Quantum bond vibrations in a C₁₆H₁₂²⁺ skeleton with three six-membered rings

In a Su–Schrieffer–Heeger model without Coulomb terms, 14 π electrons in all, each of spin ½, move on 16 carbon atoms, bonded along 1–2–3–4–5–6–7–8–3, 1–16–15–4, 6–9–10–11–12–13–14–9. The one-electron matrix h has −t on each of the 18 bonds, and each t is the coordinate of its own untruncated oscillator, with the potential (t − 1)²/κ and the quantum ω. In units of an unstrained bond's hopping, κ = 0.4 and ω = 0.1. Enclose the ground energy E, counted from the free oscillators' zero-point energy.

Bounds are rounded outwards (lower ones down, upper ones up), and both terms of a bond's energy are rounded so as to lower it. The tables' gaps come from the printed numbers.

At t = 1, det(x + h) = (x − 1)(x + 1)(x¹⁴ − 17x¹² + 112x¹⁰ − 366x⁸ + 633x⁶ − 570x⁴ + 241x² − 36). The occupied Hückel levels are −2.382, −2.104, −1.657, −1.334, −1.181, −1.000, −0.811, which before rounding give −20.939. A Lewis structure that doubles 1–16, 2–3, 4–15, 5–6, 7–8, 9–14, 10–11, at t = 1.4, gives E ≤ −7·2.4 = −16.8.

At any geometry the electrons' energy is at least −tr|X| − 2μ, with X = h − μ, and tr|X| ≤ tr(A + XA⁻¹X)/2 for every matrix A > 0. That is quadratic in the t's, so H lies above a set of softened harmonic oscillators. For μ = 0 and a diagonal A, each atom adds −A/2. A bond gains −ct², with c the mean of 1/A on its two atoms, and its ground energy is −c/(1 − κc) + (ω/2)(√(1 − κc) − 1).
A = 1.9, as in McClelland's bound, gives E ≥ −16·0.95 − 18(0.6667 + 0.0056) = −27.3014. Better, take A = 1.8 on the twelve atoms with two bonds and 2.2 on the four atoms with three bonds:
eight bonds of type 2–2: c = 5/9, 1 − κc = 7/9, energy −0.7143 − 0.006
eight bonds of type 2–3: c = 50/99, 1 − κc = 79/99, energy −0.633 − 0.0054
two bonds of type 3–3: c = 5/11, 1 − κc = 9/11, energy −0.5556 − 0.0048
So E ≥ −(12·1.8 + 4·2.2)/2 − 8·0.7203 − 8·0.6384 − 2·0.5604 = −27.1904.

From above, relaxing the bonds to t = 1 + κp, with p the bond order, moves the levels to −2.91, −2.60, −2.06, −1.64, −1.46, −1.28, −1.02, at an elastic cost of 2.500. From the unrounded levels, that determinant gives E ≤ −23.431, and mixing in states with one phonon and one electron–hole pair gives E ≤ −23.480 (40 ms). The unrounded levels' HOMO–LUMO gap goes from 0.246 to 0.366. The tables give upper minus lower bound relative to the upper bound's gain over Hückel, here 2.541. The choice A = |X|, with μ at the Fermi level, makes the inequality exact at one geometry. At the relaxed one its diagonal is 1.67, 1.62, 1.97, 1.99, 1.56, 1.94, 1.65, 1.62, 1.95, 1.64, 1.70, 1.66, 1.70, 1.64, 1.60, 1.69. The first two rows are worked above, and each later bound is a separate certificate with a full matrix A.
A | E ≥ | gap
a number | −27.3014 | 150%
by number of bonds | −27.1904 | 146%
|X| with every t ≈ 1.23 | −23.921 | 17%
|X| at the relaxed geometry | −23.722 | 9.5%
optimized (20 ms) | −23.689 | 8.2%

At the relaxed geometry the comparison potential touches the true one and is convex, so for classical nuclei that geometry is the global minimum (to 10⁻⁶ in energy). The optimized A leaves frequencies of 0.60 to 0.87 times ω. Against the determinant it loses 0.258, 8.8% of that in the potential's minimum and 91.2% in zero-point energy, while the phonon admixture gains 0.049. Uncertified:
bonds | Hückel p | relaxed t | mean t in the lower bound
1–2 | 0.53 | 1.20 | 1.22
1–16 | 0.71 | 1.28 | 1.27
2–3 | 0.62 | 1.26 | 1.24
3–4 | 0.51 | 1.20 | 1.19
3–8 | 0.48 | 1.18 | 1.20
4–5 | 0.60 | 1.25 | 1.24
4–15 | 0.52 | 1.20 | 1.21
5–6 | 0.40 | 1.15 | 1.17
6–7 | 0.62 | 1.24 | 1.23
6–9 | 0.48 | 1.20 | 1.19
7–8 | 0.66 | 1.28 | 1.27
9–10, 9–14 | 0.55 | 1.22 | 1.21
10–11, 13–14 | 0.70 | 1.28 | 1.28
11–12, 12–13 | 0.63 | 1.25 | 1.25
15–16 | 0.58 | 1.24 | 1.24

one change | range of relaxed t | E ≥, relaxed A | E ≥, optimized A | E ≤ | gap
ω = 0.03 | as above | −23.519 | −23.515 | −23.447 | 2.7%
ω = 0.3 | as above | −24.301 | −24.110 | −23.557 | 21%
ω = 0.5 | as above | −24.881 | −24.474 | −23.618 | 32%
ω = 1 | as above | −26.329 | −25.268 | −23.734 | 55%
κ = 0.1 | 1.04 to 1.07 | −21.640 | −21.636 | −21.575 | 9.6%
κ = 0.2 | 1.08 to 1.14 | −22.336 | −22.325 | −22.211 | 9.0%
κ = 0.3 | 1.11 to 1.21 | −23.030 | −23.009 | −22.846 | 8.5%
κ = 1.2 | 1.39 to 1.95 | unstable | −29.109 | −28.569 | 7.1%
κ = 1.5 | 1.47 to 2.24 | unstable | −31.173 | −30.491 | 7.1%